Slowest relaxation of collisions that conserve two charges

N particles react by
A + C ⇌ 2B, k = 1 forward, 3 back
A + E ⇌ B + D, k = 3 forward, 2 back
B + E ⇌ C + D, k = 27 forward, 6 back
at rates k·nn′/N, or k·n(n − 1)/N for like reactants. Bound the master equation's least nonzero decay rate Δ, over all compositions, as N → ∞.

All bounds are rounded outwards (lower ones down, upper ones up). The percentage width comes from the printed bounds.

Write dp/dt = −Hp/N. Detailed balance holds at A:B:C:D:E = 1:1:3:3:2, so H is similar to a sum of positive terms hᵢⱼ, one for each pair of particles. It conserves n(B) + 2n(C) − n(D) and n(B) + 2n(C) + n(E). Two particles: H = [[1,−6], [−1,6]] on AC,BB; H = [[3,−2], [−3,2]] on AE,BD; H = [[27,−6], [−27,6]] on BE,CD; and H = 0 on any other pair. So a pair term has norm 33.

Upper bounds. The fractions obey a′ = −ac − 3ae + 3b² + 2bd, b′ = 2ac + 3ae − 6b² − 2bd − 27be + 6cd, c′ = −ac + 3b² + 27be − 6cd, d′ = 3ae − 2bd + 27be − 6cd, e′ = −3ae + 2bd − 27be + 6cd. Near an equilibrium, linear observables are eigenfunctions up to an error of order 1/√N, so each nonzero eigenvalue x of the linearized dynamics is at least Δ. Among the species present, its matrix is minus the Jacobian. For absent species it is instead minus the rate matrix of one such particle in that background, which counts as lost when a reaction leaves two of them. A search for equilibria with low x gave these examples. By composition A:B:C:D:E,
1:0:0:0:0 has [[0,0,0,0,0], [0,0,0,0,0], [0,0,1,0,0], [0,0,0,0,0], [0,0,0,0,3]], x³(x − 1)(x − 3) = 0, so Δ ≤ 1.
0:0:1:0:0 has [[1,0,0,0,0], [0,0,0,0,0], [0,0,0,0,0], [0,0,0,6,0], [0,0,0,0,0]], x³(x − 1)(x − 6) = 0, so Δ ≤ 1.
0:0:9:0:1 has [[12,0,0,0,0], [0,27,0,−54,0], [0,0,0,0,0], [0,−27,0,54,0], [0,0,0,0,0]]/10, x³(5x − 6)(10x − 81) = 0, so Δ ≤ 6/5.
0:0:0:3:1 has [[3,−6,0,0,0], [−3,33,−18,0,0], [0,−27,18,0,0], [0,0,0,0,0], [0,0,0,0,0]]/4, x³(16x² − 216x + 243) = 0, so Δ ≤ (27 − 9√6)/4 ≤ 1.239.
1:6:108:0:0 has [[108,−36,1,0,0], [−216,72,−2,0,0], [108,−36,1,0,0], [0,0,0,660,−165], [0,0,0,−660,165]]/115, x³(115x − 181)(23x − 165) = 0, so Δ ≤ 181/115.
2:36:1944:1:12 has [[1980,−218,2,−72,6], [−3924,758,−10,−11592,966], [1944,−540,8,11664,−972], [−36,−322,6,11736,−978], [36,322,−6,−11736,978]]/1995, x³(568575x² − 4406100x + 4492624) = 0, so Δ ≤ 1.208.

Lower bounds. H² sums products of pair terms that coincide (≥ 0), share one particle (T) or are disjoint (R ≥ 0). If T + tR ≥ κH for n particles and some fixed t, averaging over the n-subsets of N particles gives T + tR(n − 3)/(N − 3) ≥ κH(N − 2)/(n − 2). For large N the left side is at most H², so Δ ≥ κ/(n − 2). For n = 3, κ is the least generalized eigenvalue away from the zero mode. On the classes of connected states on which H acts, leaving out repeated spectra:
AAC,ABB: H = [[2,−6], [−2,6]], T = [[2,−6], [−2,6]], κ = 1
AAE,ABD: H = [[6,−2], [−6,2]], T = [[18,−6], [−18,6]], κ = 3
ABC,BBB: H = [[1,−18], [−1,18]], T = [[12,−216], [−12,216]], κ = 12
ABE,ACD,BBD: H = [[30,−6,−4], [−27,7,−6], [−3,−1,10]], T = [[168,−20,−104], [−90,12,48], [−78,8,56]], (2κ − 1)(κ − 9) = 0, κ = 1/2
ACE,BBE,BCD: H = [[4,−6,−2], [−1,60,−6], [−3,−54,8]], T = [[6,−234,22], [−39,2106,−208], [33,−1872,186]], 13κ² − 462κ + 195 = 0, κ = 0.4272
ADE,BDD: H = [[3,−4], [−3,4]], T = [[6,−8], [−6,8]], κ = 2
AEE,BDE,CDD: H = [[6,−2,0], [−6,29,−12], [0,−27,12]], T = [[18,−60,24], [−180,276,−96], [162,−216,72]], (κ + 3)(κ − 12) = 0, κ = −3
BCE,CCD: H = [[27,−12], [−27,12]], T = [[162,−72], [−162,72]], κ = 6
BEE,CDE: H = [[54,−6], [−54,6]], T = [[1458,−162], [−1458,162]], κ = 27
That proves nothing.
For n = 4, t = 1, κ is the least generalized eigenvalue away from the zero mode. On the worst classes of connected states on which H acts, leaving out repeated spectra:
AAAC,AABB: H = [[3,−6], [−3,6]], T + R = [[6,−12], [−6,12]], κ = 2
AABE,AACD,ABBD: H = [[33,−6,−4], [−27,8,−6], [−6,−2,10]], T + R = [[354,−40,−116], [−180,26,42], [−174,14,74]], 17κ² − 255κ + 334 = 0, κ = 1.450
AACC,ABBC,BBBB: H = [[4,−6,0], [−4,7,−36], [0,−1,36]], T + R = [[12,−24,216], [−16,60,−1296], [4,−36,1080]], κ² − 33κ + 84 = 0, κ = (33 − √753)/2
AAEE,ABDE,ACDD,BBDD: H = [[12,−2,0,0], [−12,32,−12,−8], [0,−27,13,−6], [0,−3,−1,14]], T + R = [[108,−78,24,16], [−468,480,−136,−256], [324,−306,96,96], [36,−96,16,144]], 11κ³ − 312κ² + 2025κ − 1656 = 0, κ = 0.9530
ABEE,ACDE,BBDE,BCDD: H = [[60,−6,−4,0], [−54,10,−6,−4], [−6,−1,64,−12], [0,−3,−54,16]], T + R = [[2136,−218,−440,72], [−1962,222,30,−12], [−660,5,2930,−560], [486,−9,−2520,500]], 77κ³ − 6449κ² + 139979κ − 370455 = 0, κ = 3.063
ACCE,BBCE,BCCD: H = [[5,−6,−2], [−2,60,−12], [−3,−54,14]], T + R = [[14,−240,44], [−80,2436,−488], [66,−2196,444]], 8κ² − 335κ + 414 = 0, κ = 1.275
ACEE,BBEE,BCDE,CCDD: H = [[7,−6,−2,0], [−1,114,−6,0], [−6,−108,35,−24], [0,0,−27,24]], T + R = [[30,−468,−38,48], [−78,10044,−694,144], [−114,−12492,1434,−624], [162,2916,−702,432]], 11κ³ − 1209κ² + 19500κ − 1080 = 0, κ = 0.05558
ADEE,BDDE,CDDD: H = [[6,−4,0], [−6,31,−18], [0,−27,18]], T + R = [[30,−128,72], [−192,560,−288], [162,−432,216]], κ² − 17κ − 48 = 0, κ = (17 − √481)/2
AEEE,BDEE,CDDE: H = [[9,−2,0], [−9,56,−12], [0,−54,12]], T + R = [[54,−120,24], [−540,2010,−420], [486,−1890,396]], κ² − 39κ + 90 = 0, κ = (39 − 3√129)/2
That proves nothing.

Lower bounds on Δ as n grows. Knabe's version uses only the n-particle gap ε and the pair term's norm, and the other columns are κ/(n − 2):
n | largest matrix | gap ε of H ≥ | Knabe (ε − 33)/(n − 2) | t = 0 | t = 1 | t = 100 | seconds
3 | 3 | 6.335 | none | fails (≈ −3.0) | fails (≈ −3.0) | fails (≈ −3.0) | 0.03
4 | 4 | 7.146 | none | fails (≈ −1.2) | fails (≈ −1.2) | fails (≈ −1.2) | 0.06
5 | 6 | 8.213 | none | fails (≈ −0.46) | fails (≈ −0.46) | fails (≈ −0.46) | 0.07
7 | 9 | 10.82 | none | 0.303 | 0.303 | 0.303 | 0.4
10 | 16 | 14.37 | none | 3/4 | 3/4 | 3/4 | 1
15 | 31 | 20 | none | 0.956 | 0.956 | 0.956 | 3

So 0.956 ≤ Δ ≤ 1, a width of 4.4% of the upper bound. A worst state (uncertified) at n = 15, t = 100 has mean composition 4:1:2:72:21%, against 100:0:0:0:0% for the nearest tied best equilibrium above.